Bounds on ground-state correlations in the extended Hubbard model on the Kekulé honeycomb lattice at n = 1

Spin-½ electrons move on an infinite two-dimensional lattice with sites A, B, C, D, E and F in each cell. Each cell's bonds, with the far end's cell offset in brackets, are of two types:
  α (in hexagons): A–B, A–F, B–C, C–D, D–E, E–F, with t = 1, V = 0.5
  β (between hexagons): A–D(1,0), B–E(0,1), F–C(1,−1), with t = 0.7, V = 0.35
Each site has three bonds.

  H = Σ_bonds [−t T_ij + V q_i q_j] + Σ_sites (U/2) q_i²,

with T_ij = Σ_σ (c†_iσ c_jσ + h.c.) and q_i = n_i − 1. Here U = 2. There is n = 1 electron per site, and e is the ground-state energy per site. What can be proved about ⟨q(A00)²⟩ and ⟨q(A00) q(B00)⟩ and about other local means, in any ground state averaged over the translations and point symmetries of H? Sites are named by position, so B10 is site B of cell (1,0).

Bounds and proved ranges are rounded outwards (lower ends down, upper ends up). Percentages and ratios come from the printed numbers.

Averaging also over spin rotations and the particle–hole symmetry changes none of the means bounded here. The state's expectation values (moments) have the given density, and obey four more kinds of constraint. Minimizing and maximizing a mean over all symmetric moments that do so is a semidefinite program, whose dual certifies the range.

Positivity: ⟨O†O⟩ ≥ 0 for every O on one bond, and for all linear combinations of the following. Operators are taken from windows: those of radius 0 to 2, counted in bonds, around the sites A00 B00 C00 D00 E00 F00 hold 6, 12 and 24 sites. The largest supplies c_i; b_i. That of radius 1 supplies S_i; {n_i, n_i²}; c_i c_i; c†_i c_j; c_i c_j; q_i c_j; S_i c_j; c†_i c_j c_j; S_i S_j; S_i c_l. Here a pair i, j is a bond; l is two bonds from i; b_iσ = (2n_i,−σ − 1)c_iσ; S is the spin. Adjoints and all spin components are included. Positivity is also imposed for all O on the sites A00 B00 C00 E01. These involve 816 moments and give e ≥ −1.1261.

Energy: a ground state lies below every trial state. Uncorrelated sites, filled at random so as to minimize just the on-site terms, have energy 0. A Hartree–Fock state with no appreciable local spins and about equal densities on all sites gives e ≤ −1.0469. Separate strips holding 8/9 of the bonds, in matrix-product states of bond dimension 120, give e ≤ −1.0449. So the moments' energy is held below −1.0469.

Stationarity: ⟨[H, O]⟩ = 0 for every number-conserving O. A search among O of low degree gave five independent equations with no new moments, raising the bound to −1.1256.

Stability: the state is a ground state of H − μN for some chemical potential μ, so ⟨O†[H − μN, O]⟩ ≥ 0. This is imposed for linear combinations of one-site operators from the window of radius 1. Particle–hole symmetry allows μ = 0, so they may add or remove particles. For Hermitian O it is the sum rule ⟨[O, [H, O]]⟩ ≥ 0:
  O = q(A00) gives 2⟨T(A00,B00)⟩ + 0.7⟨T(A00,D10)⟩ ≥ 0.

The table has the proved ranges as constraints are added, and then as some are weakened again.
constraints | ⟨q(A00)²⟩ | ⟨q(A00) q(B00)⟩ | seconds
single bonds and energy | 0.040 to 0.933 | −0.933 to 0.299 | <0.1
positivity and energy | 0.254 to 0.573 | −0.366 to −0.051 | 10
+ stationarity | 0.329 to 0.523 | −0.307 to −0.072 | 9
+ stability | 0.329 to 0.523 | −0.307 to −0.072 | 9
no energy ceiling | 0.191 to 0.599 | −0.409 to −0.019 | 9
no energy ceiling and no stability | 0.000 to 1.000 | −0.791 to 1.000 | 7
For ⟨q(A00)²⟩, stationarity narrows the range by 39%. With no ceiling it is 2.1 times as wide, and there stability cuts 59% of the range. For ⟨q(A00) q(B00)⟩, stationarity narrows the range by 25%. With no ceiling it is 1.7 times as wide, and there stability cuts 78% of the range.

With all constraints, and P_ij = c†_i↑ c†_i↓ c_j↓ c_j↑ + h.c., the proved ranges are these, beside uncertified values.
mean | bonds apart | proved range | best trial state
⟨q(A00)²⟩ | 0 | 0.329 to 0.523 | 0.500
⟨T(A00,B00)⟩ | 1 | 0.958 to 1.279 | 1.224
⟨T(A00,D10)⟩ | 1 | 0.258 to 1.093 | 0.630
⟨S(A00)·S(D10)⟩ | 1 | −0.259 to 0.070 | −0.037
⟨S(A00)·S(B00)⟩ | 1 | −0.271 to −0.080 | −0.140
⟨S(A00)·S(C00)⟩ | 2 | −0.106 to 0.105 | 0.000
⟨S(A00)·S(E01)⟩ | 2 | −0.142 to 0.109 | 0.000
⟨q(A00) q(B00)⟩ | 1 | −0.307 to −0.072 | −0.187
⟨q(A00) q(D10)⟩ | 1 | −0.290 to 0.089 | −0.050
⟨q(A00) q(C00)⟩ | 2 | −0.117 to 0.184 | 0.000
⟨q(A00) q(E01)⟩ | 2 | −0.181 to 0.269 | 0.000
⟨P(A00,D10)⟩ | 1 | −0.094 to 0.189 | 0.050
⟨P(A00,B00)⟩ | 1 | 0.031 to 0.220 | 0.187

The sign of the spin correlation is antiferromagnetic for ⟨S(A00)·S(B00)⟩, and left open for ⟨S(A00)·S(D10)⟩, ⟨S(A00)·S(C00)⟩ and ⟨S(A00)·S(E01)⟩. The energy itself is known to 7.5% of the 1.0469 gained over the uncorrelated sites: −1.1256 ≤ e ≤ −1.0469.